Diffusion coefficient of a generalized exclusion process with up to 2 particles a site

Each site of an infinite chain holds 0 to 2 particles. Strings of adjacent sites change at these rates:
10 ⇌ 01: 2 both ways
11 ⇌ 02: 4 forward, 2 back
20 ⇌ 11: 2 forward, 4 back
21 ⇌ 12: 3 both ways
In equilibrium the sites are independent, and 0, 1, 2 have probabilities 9/14, 3/14, 1/7. Particles are conserved, so there is no gap: if nothing else is conserved, hydrodynamics predicts that a wave of small wave number k relaxes at the rate Dk². Bound the Green–Kubo coefficient D.

Bounds are rounded outwards (lower ones down, upper ones up). Percentages come from the printed bounds, and the one after “at least” is rounded down.

The density is 1/2, and the particle number's variance per site is χ = 15/28. By the Varadhan–Spohn formula, Dχ is the infimum of ΣPc(d + δG)². The sum is over the forward moves, of probability P, rate c and particle displacement d, and δG is the change in any weighted count G of local patterns. G = 0 gives Dχ ≤ (27/196)(2) + (9/196)(4) + (9/98)(2) + (3/98)(3) = 36/49, so D ≤ 48/35.

Upper bounds. Let N count a pattern, with * for any site. Scaling one count optimally removes b²/A, where b = ΣPc·d·δG and A = ΣPc·δG². For G = N(12) − N(21), the flux Pc, in units of 1/19208, splits by (d, δG) as (1, −1): 2160, (1, 0): 8361, (1, 1): 2754, (1, 2): 837. The distinct gains from a pattern of up to 3 sites that contains no 0, alone or less its mirror image:
G | b | A | D ≤
N(12) | 81/1372 | 1773/9604 | 1.337
N(112) | 243/19208 | 0.09499 | 1.369
N(122) | 81/9604 | 0.03188 | 1.368
N(12) − N(21) | 81/686 | 4131/9604 | 1.311
N(112) − N(211) | 243/9604 | 0.1625 | 1.365
N(122) − N(221) | 81/4802 | 0.05537 | 1.362

Lower bounds. Take other reversible rates a, of either sign, on the same moves, such that forward minus backward rates in a window equal h(window less its last site) − h(window less its first). Then ΣPa·δG = 0 for every G, and Cauchy–Schwarz gives Dχ ≥ (ΣPad)²/Σ(Pa²/c).
With each rule padded to 2 sites, take a = 3 for 10→01, 8 for 11→02, 4 for 20→11, 1 for 21→12. Then h = 3[1] + 4[2], where brackets test a pattern. So Dχ ≥ (33/28)²/(823/392), and D ≥ 1.234.
With each rule padded to 4 sites, take a = 10 for 0100→0010, 11 for 0101→0011, 8 for 0102→0012, 11 for 1100→1010, 12 for 1101→1011, 9 for 1102→1012, 8 for 2100→2010, 9 for 2101→2011, 6 for 2102→2012, 22 for 0110→0020, 28 for 0111→0021, 28 for 0112→0022, 18 for 1110→1020, 24 for 1111→1021, 24 for 1112→1022, 18 for 2110→2020, 24 for 2111→2021, 24 for 2112→2022, 11 for 0200→0110, 9 for 0201→0111, 9 for 0202→0112, 14 for 1200→1110, 12 for 1201→1111, 12 for 1202→1112, 14 for 2200→2110, 12 for 2201→2111, 12 for 2202→2112, 6 for 0210→0120, 13 for 0211→0121, 6 for 0212→0122, 13 for 1210→1120, 20 for 1211→1121, 13 for 1212→1122, 6 for 2210→2120, 13 for 2211→2121, 6 for 2212→2122. Then h = 10[*1*] + [*11] − 2[*12] + 11[*2*] + 3[*21] + 3[*22] − [1*1] + 2[1*2] + [11*] − 10[111] − 10[112] + 3[12*] + 5[121] − 5[122] + 2[2*1] + 2[2*2] − 2[21*] − 10[211] + 3[22*] − 5[221] − 5[222]. So Dχ ≥ (729/196)²/(765033/38416), and D ≥ 1.296.

Optimizing over all patterns, or all such rates, within a window:
sites | independent choices of a | D ≥ | D ≤ | seconds
2 | 2 | 1.235 | 1.3110 | <0.01
3 | 2 | 1.235 | 1.3073 | 0.01
4 | 8 | 1.2973 | 1.3066 | 0.1
5 | 16 | 1.2986 | 1.3065 | 1
6 | 54 | 1.3047 | – | 0.6

So 1.3047 ≤ D ≤ 1.3065, a width of 0.14% of the upper bound. The uncorrelated estimate G = 0 is too high by at least 4.9%. With the same rates at other densities (a on 5 sites, G on 4):
density | bound from G = 0 | D ≥ | D ≤
31/758 | 1.775 | 1.770 | 1.771
13/92 | 1.549 | 1.526 | 1.528
5/4 | 1.455 | 1.353 | 1.372
39/22 | 1.861 | 1.816 | 1.822